Two-dimensional LiH³⁺ at a bond length of 0.4 in a trap: a moment bootstrap for the energy, and which identities to add

An electron moves in the xz plane around two fixed nuclei on the z axis: A, of charge 3, at z = −0.2, and B, of charge 1, at z = 0.2. Its distances are a from A, b from B and r from the origin. A harmonic trap of frequency 15 is centred on the origin. E is the ground-state energy. In atomic units, without the constant Coulomb energy between A and B,
  H = −∇²/2 + V, with V = −3/a − 1/b + 225r²/2.
A large variational calculation gives E ≈ −13.8974 (computed). The task is to prove a lower bound without a basis set.

Use the elliptic coordinates λ = 5(a + b)/2 and μ = 5(a − b)/2, and let p = λ² − μ², so that λ ≥ 1, −1 ≤ μ ≤ 1 and V = 9(−1 + λ² + μ²)/2 − 20λ/p + 10μ/p. The lowest state is unique and has no nodes, so it is a function of λ and μ. With Δ = ∇²,
  |∇λ|² = 25(λ² − 1)/p, |∇μ|² = 25(1 − μ²)/p, ∇λ·∇μ = 0, Δλ = 25λ/p, Δμ = −25μ/p.

Let ψ be the lowest state, ⟨X⟩ the mean of X with weight |ψ|², and g = ∇ ln ψ. For any function f, ⟨f(H − E)⟩ = 0, which after integrating by parts reads
  ⟨f|g|²/2 + f(V − E) − Δf/4⟩ = 0.
For any vector field Y, integrating by parts gives
  ⟨Y·g + div Y/2⟩ = 0,
where div(h∇v) = ∇h·∇v + hΔv. Here Y and ∇f must stay bounded near the charges, have no jumps, and grow at most like a power, so that no boundary term is left. The bootstrap keeps a few of these identities, forgets that they come from a wave function, and allows any probability distribution of the configuration and of g that satisfies them. The bound is the lowest energy of any allowed distribution. An identity that this distribution already satisfies can't improve it alone. One that it violates may not either, if other distributions tie with it. To prove a bound, add the identities with multipliers, so that f and Y become sums. Completing the square in g gives
  ⟨f(V − E) − Δf/4 + div Y/2 − |Y|²/(2f)⟩ ≤ 0, provided that f ≥ 0.
So if the function in these brackets is nowhere negative with E₀ in place of E, then (E − E₀)⟨f⟩ ≥ 0, and E ≥ E₀. “Proved” means that this was verified rigorously for all configurations by Bernstein subdivision. Proved bounds are rounded down, and the gaps and their percentages come from the bounds and E as printed. Limits are for ε → 0⁺, and a vanishing probability can still add to a mean that is large there. The distributions are rounded, so they meet even the kept identities only to within about 3% of their terms.

Each round scans a list of 28 simple identities for single additions, taking each f with its matching Y. It also looks for groups, by adding all the identities up to some degree and, if they gain, dropping the least useful in turn. It sets aside additions that gain too little, are numerically doubtful, or would bring more than 6 new identities or 17 in all. Of the rest it keeps the one with the largest estimate of ln(old gap/new gap)/(n + 1), even if another has a better bound. Here n is the number of identities added, and the gap is to the computed E. Any other additions shown are picked afterwards, and only if their bounds are worse and don't nearly tie. The tests on the distributions also come afterwards, and play no part in the choice.

Start with (1) and (2):
  (1) f = 1: ⟨|g|²⟩/2 + 9⟨−1 + λ² + μ²⟩/2 − 20⟨λ/p⟩ + 10⟨μ/p⟩ − E = 0.
  (2) Y = ∇λ: ⟨∇λ·g⟩ + 25⟨λ/p⟩/2 = 0.
With f = 1 and Y = 2.4∇λ, E ≥ −63 is proved, which leaves a gap of 49 to the computed E.
The allowed distribution with the lowest energy is about this one (computed), which no wave function has:
  probability 1 at λ = 1.109, μ = −1 (on the axis, 0.022 from A), with g = −2.4∇λ

Round 1. Some of the candidate identities, tested on this distribution with E = −63:
  (3) Y = ∇μ: ⟨∇μ·g⟩ − 25⟨μ/p⟩/2 = 0.
    Here the left side is 0 + 54.4 ≈ 54.4.
  (4) Y = μ∇μ: ⟨μ∇μ·g⟩ + 25⟨1/p⟩/2 − 25⟨μ²/p⟩ = 0.
    Here the left side is 0 + 54 − 109 ≈ −55.
  (5) Y = λ∇λ: ⟨λ∇λ·g⟩ + 25⟨λ²/p⟩ − 25⟨1/p⟩/2 = 0.
    Here the left side is −67 + 134 − 54 ≈ 13.
  (6) f = λμ: ⟨λμ|g|²⟩/2 − 20⟨λ²μ/p⟩ + 10⟨λμ²/p⟩ + 9⟨λμ(−1 + λ² + μ²)⟩/2 − E⟨λμ⟩ = 0.
    Here the left side is −80 + 107 + 48 − 6 − 70 ≈ −1.
  (7) Y = λμ∇λ: ⟨λμ∇λ·g⟩ + 25⟨λ²μ/p⟩ − 25⟨μ/p⟩/2 = 0.
    Here the left side is 67 − 134 + 54 ≈ −13.
Adding identities to those kept so far would give (computed):
  (3), (4) and (5): E ≥ −14.5
  (3): E ≥ −25.9
  (6) and (7): E ≥ −59.8
  (4): E ≥ −21.8
Keep (3), (4) and (5). Leaving one of them out would give, for example (computed):
  (3) and (4) alone: E ≥ −17.0
  (3) and (5) alone: E ≥ −22.2
With f = 1 and Y = (1.018 + 0.37λ)∇λ + (0.8 − 0.213μ)∇μ, E ≥ −14.47 is proved, which leaves a gap of 0.57.
The allowed distribution with the lowest energy is about this one (computed), which no wave function has:
  probability 0.81 at λ = 1.508, μ = −0.54 (0.19 from A), with g = −1.58∇λ − 0.915∇μ
  probability 0.19 at λ = 1, μ = −0.54 (between A and B, 0.092 from A), with g = −1.39∇λ − 0.915∇μ
  probability 1.3ε at λ = 1, μ = ε − 1 (at A), with g = −1.39∇λ − 1.01∇μ
  probability 0.24ε at λ = 1 + ε, μ = 1 (at B), with g = −1.39∇λ − 0.587∇μ

Round 2. Some of the candidate identities, tested on this distribution with E = −14.47:
  (8) f = μ³: ⟨μ³|g|²⟩/2 − 75⟨μ(1 − μ²)/p⟩/2 + 75⟨μ³/p⟩/4 − 20⟨λμ³/p⟩ + 10⟨μ⁴/p⟩ + 9⟨μ³(−1 + λ² + μ²)⟩/2 − E⟨μ³⟩ = 0.
    Here the left side is −3.3 + 9.7 − 11.9 + 13.4 + 8.3 − 0.9 − 2.3 ≈ 13.0.
  (9) Y = μ³∇λ: ⟨μ³∇λ·g⟩ + 25⟨λμ³/p⟩/2 = 0.
    Here the left side is 3.24 − 8.37 ≈ −5.13.
  (10) f = μ²: ⟨μ²|g|²⟩/2 − 25⟨1/p⟩/2 + 25⟨μ²/p⟩ − 20⟨λμ²/p⟩ + 10⟨μ³/p⟩ − 9⟨μ²⟩/2 + 9⟨λ²μ²⟩/2 + 9⟨μ⁴⟩/2 − E⟨μ²⟩ = 0.
    Here the left side is 6.2 − 18.1 + 24.2 − 20.6 − 6.4 − 1.3 + 2.7 + 0.4 + 4.2 ≈ −8.7.
  (11) Y = μ²∇λ: ⟨μ²∇λ·g⟩ + 25⟨λμ²/p⟩/2 = 0.
    Here the left side is −6.0 + 12.8 ≈ 6.8.
  (12) Y = μ∇λ: ⟨μ∇λ·g⟩ + 25⟨λμ/p⟩/2 = 0.
    Here the left side is 11.1 − 12.6 ≈ −1.5.
  (13) Y = λ∇μ: ⟨λ∇μ·g⟩ − 25⟨λμ/p⟩/2 = 0.
    Here the left side is −14.3 + 12.6 ≈ −1.7.
  (14) f = λ: ⟨λ|g|²⟩/2 − 25⟨λ/p⟩/4 − 20⟨λ²/p⟩ + 9⟨λ(−1 + λ² + μ²)⟩/2 + 10⟨λμ/p⟩ − E⟨λ⟩ = 0.
    Here the left side is 31.1 − 10.3 − 39.3 + 8.9 − 10.1 + 20.4 ≈ 0.7.
Adding identities to those kept so far would give (computed):
  (8) and (9): E ≥ −14.30
  (10) and (11): no gain (meaning under about 1% of what is left to gain)
  (12): no gain
  (13): no gain
  (14): no gain
Keep (8) and (9). Leaving one of them out would give, for example (computed):
  (9) alone: no gain
  (8) alone: no gain
With f = 1 + 0.065μ³ and Y = (1.023 + 0.36λ + 0.09μ³)∇λ + (0.829 − 0.22μ)∇μ, E ≥ −14.31 is proved, which leaves a gap of 0.41.
The allowed distribution with the lowest energy is about this one (computed), which no wave function has:
  probability 0.438 at λ = 1.39, μ = −0.3 (0.22 from A), with g = −1.52∇λ − 0.897∇μ
  probability 0.28 at λ = 1, μ = −0.3 (between A and B, 0.14 from A), with g = −1.38∇λ − 0.897∇μ
  probability 0.27 at λ = 1.6, μ = −1 (on the axis, 0.12 from A), with g = −1.61∇λ − 1.12∇μ
  probability 0.012 at λ = 1, μ = −0.99 (between A and B, 0.0020 from A), with g = −1.38∇λ − 1.12∇μ

Round 3. Some of the candidate identities, tested on this distribution with E = −14.31:
  (12) as above.
    Here the left side is 13.4 − 13.3 ≈ 0.1.
  (15) f = μ: ⟨μ|g|²⟩/2 + 25⟨μ/p⟩/4 − 20⟨λμ/p⟩ + 10⟨μ²/p⟩ + 9⟨μ(−1 + λ² + μ²)⟩/2 − E⟨μ⟩ = 0.
    Here the left side is −12.4 − 5.8 + 21.3 + 8.1 − 3.8 − 7.1 ≈ 0.3.
  (16) Y = μ²∇μ: ⟨μ²∇μ·g⟩ + 25⟨μ/p⟩ − 75⟨μ³/p⟩/2 = 0.
    Here the left side is −1.3 − 23.3 + 29.0 ≈ 4.4.
  (17) f = λ²: ⟨λ²|g|²⟩/2 + 25⟨1/p⟩/2 − 25⟨λ²/p⟩ − 20⟨λ³/p⟩ − 9⟨λ²⟩/2 + 10⟨λ²μ/p⟩ + 9⟨λ⁴⟩/2 + 9⟨λ²μ²⟩/2 − E⟨λ²⟩ = 0.
    Here the left side is 42.0 + 16.5 − 45.3 − 45.2 − 8.2 − 12.7 + 16.6 + 3.6 + 26.2 ≈ −6.5.
  (18) Y = λ²∇λ: ⟨λ²∇λ·g⟩ + 75⟨λ³/p⟩/2 − 25⟨λ/p⟩ = 0.
    Here the left side is −44.1 + 84.7 − 38.0 ≈ 2.6.
  (13) as above.
    Here the left side is −13.4 + 13.3 ≈ −0.1.
Adding identities to those kept so far would give (computed):
  (12): no gain
  (12), (15), (16), (17) and (18): E ≥ −14.06
  (13): E ≥ −14.29
Keep (12), (15), (16), (17) and (18). Leaving one of them out would give, for example (computed):
  (12), (15), (16) and (17) alone: E ≥ −14.17
  (12), (15), (17) and (18) alone: E ≥ −14.20
With f = 1 − 0.06μ + 0.0102λ² + 0.072μ³ and Y = (1.075 + 0.263λ − 0.09μ + 0.07λ² + 0.11μ³)∇λ + (0.8416 − 0.212μ + 0.044μ²)∇μ, E ≥ −14.062 is proved, which leaves a gap of 0.16.
One more round was tried, but did not end in a better proved bound.

With 12 identities, the gap is 0.34% of the first one.